A donor in a prolate valley and a magnetic field

The masses along x, y and z are 1, 1 and 20. In effective atomic units H = ½(p_x + A_x)² + ½(p_y + A_y)² + 0.025p_z² − 1/r, with A = 0.25(−y, x, 0) for a field B = 0.5. Enclose E, the second level with L_z = m = −1 and odd parity under z → −z, in the 3D continuum.

Bounds are rounded outwards (lower ones down, upper ones up). Gaps and percentages come from the printed numbers.

Without the attraction the spectrum starts at E₀ = 0.25, the lowest Landau level.

Lowering every inverse mass to 0.05 and dropping the harmonic term leaves a Coulomb level with n = 4, so E ≥ −1/(2·0.05·4²) − 0.25 ≥ −0.8750.

To prove E ≥ ε, show that H − ε has at most one negative eigenvalue. For a share t of the kinetic energy, write H − ε = [t(p² + λ²)/2 − 1/r] + W. The bracket is diagonal in the Sturmians, which are Coulomb functions with the common exponent λ and ⟨1/r⟩ = 1. Its entries are tλn − 1, with n = radial nodes + ℓ + 1, so only the first few are negative. W is a sum of squares ‖Xψ‖². Projecting each Xψ on a few Sturmians can only lower it, and leaves a finite matrix (Bazley–Fox).

Take t = 0.05, λ = 4.1 and ε = −0.1953, so that W = 0.475|p_x − ip_y − 0.25i(x − iy)|² + 0.0015625(x² + y²) + 0.00005 in this sector, where |X|² means X†X. Drop the last term, which is positive. Let c₁ to c₈ be ψ's coefficients on (nℓ) = 3d, 4d, 5d, 5g, 6d, 6g, 7d, 7g. The bracket is nonnegative on all others, and on these it gives
  −0.385c₁² − 0.18c₂² + 0.025c₃² + 0.025c₄² + 0.23c₅² + 0.23c₆² + 0.435c₇² + 0.435c₈².
Projected on n ≤ 5, the term in |p_x − ip_y − 0.25i(x − iy)|² adds
  2.909(c₁ + 0.4089c₂ − 0.2282c₃ + 0.5932c₄ − 0.1357c₅ + 0.1950c₆ + 0.005323c₇ − 0.006579c₈)²
  + 2.544(c₂ + 0.1366c₃ − 0.05238c₄ − 0.4351c₅ + 0.6287c₆ + 0.01606c₇ − 0.01985c₈)².
The term in x² + y² adds
  5.441e-4(c₁ − (√6/2)c₂ + (√21/7)c₃ − (5√14/28)c₄ − (√14/28)c₅ + (√35/28)c₆)²
  + 8.162e-4(c₂ − (3√14/7)c₃ + (5√21/63)c₄ + (3√21/14)c₅ − 0.7476c₆ − (√21/21)c₇ + 0.2697c₈)²
  + 3.537e-4(c₃ − (31√6/52)c₅ + (3√6/13)c₇)²
  + 4.093e-4(c₄ − (7√10/26)c₆ + (2√55/65)c₈)²
  + 8.240e-5(c₅ − (2/3)c₇)²
  + 2.638e-4(c₆ − (√22/11)c₈)².
The sum has the diagonal 2.52, 2.85, 0.227, 1.06, 0.767, 1.35, 0.436, 0.436. Eliminating c₈ down to c₁ gives the pivots 0.436, 0.436, 1.34, 0.323, 1.01, 0.036, 0.143, −0.335. With only one negative pivot, E ≥ −0.1953.

Now every square is projected on n ≤ N + 1 and ℓ ≤ max ℓ + 1. The upper bound is Rayleigh–Ritz's on n ≤ N, with its own λ, and both are checked in interval arithmetic.
N | max ℓ | functions | λ | t | lower | upper | gap/binding | seconds, given λ
4 | 3 | 2 | 4 | 0.049 | −0.19 | 0.34 | 2.0 | 0.04
5 | 4 | 4 | 4 | 0.042 | −0.115 | 0.037 | 0.57 | 0.04
7 | 6 | 9 | 3 | 0.049 | −0.037 | 0.006 | 0.16 | 0.04
9 | 8 | 16 | 3 | 0.049 | −0.0207 | −0.0087 | 0.045 | 0.04
12 | 11 | 30 | 3 | 0.049 | −0.01822 | −0.0152 | 0.011 | 0.05
16 | 15 | 56 | 4 | 0.031 | −0.017773 | −0.01756 | 8.0e-4 | 0.07
22 | 19 | 108 | 4 | 0.031 | −0.0177439 | −0.017731 | 4.8e-5 | 0.07
30 | 23 | 198 | 4 | 0.031 | −0.017742397 | −0.01774172 | 2.5e-6 | 0.1
42 | 29 | 378 | 4 | 0.031 | −0.0177423151 | −0.0177423051 | 3.7e-8 | 0.5
The binding energy obeys 0.2677423051 ≤ E₀ − E ≤ 0.2677423151, and relative gaps use its lower end. The earlier lower bounds fall short of the best upper one by 320% (heaviest mass) and 66% (the worked projection).

At N = 22 and ε = −0.0177439, W = 0.4845|p_x − ip_y − 0.25i(x − iy)|² + 0.00096875(x² + y²) + 0.0095p_z² + 0.0042439. Without the term in |p_x − ip_y − 0.25i(x − iy)|², the bound is −0.59; without x² + y², the bound is −0.0242; without p_z², the bound is −0.051.

Keeping only the lowest angular momenta, at N = 22 and the same λ, with t searched afresh:
max ℓ | its weight in ψ at N = 42 (uncertified) | lower | upper
2 | 0.5726 | −0.15 | 0.26
4 | 0.2288 | −0.078 | 0.028
6 | 0.1399 | −0.033 | 0.003
8 | 0.0447 | −0.0207 | −0.0101
10 | 0.0110 | −0.01834 | −0.0152

The best Ritz function's moments (uncertified) are ⟨1/r⟩ ≈ 0.354, ⟨x² + y²⟩ ≈ 6.55, ⟨z²⟩ ≈ 4.29, ⟨p_x² + p_y²⟩ ≈ 0.624 and ⟨p_z²⟩ ≈ 2.78.

Other levels, bounded the same way:
sector | level | lower | upper | level − E ≥ | ≤
m = 0, even in z | 1 | −1.02742 | −1.02738 | −1.00968 | −1.00963
m = 0, odd in z | 1 | −0.46185 | −0.46184 | −0.44411 | −0.44409
m = −1, even in z | 1 | −0.21375 | −0.21374 | −0.19601 | −0.19599
m = −1, odd in z | 1 | −0.12115 | −0.12114 | −0.10341 | −0.10339

Varying B:
B | E₀ | binding at least | at most
0.15 | 0.075 | 0.18003 | 0.18004
0.35 | 0.175 | 0.23732 | 0.23736
0.5 | 0.25 | 0.26774 | 0.26775
0.7 | 0.35 | 0.30012 | 0.30014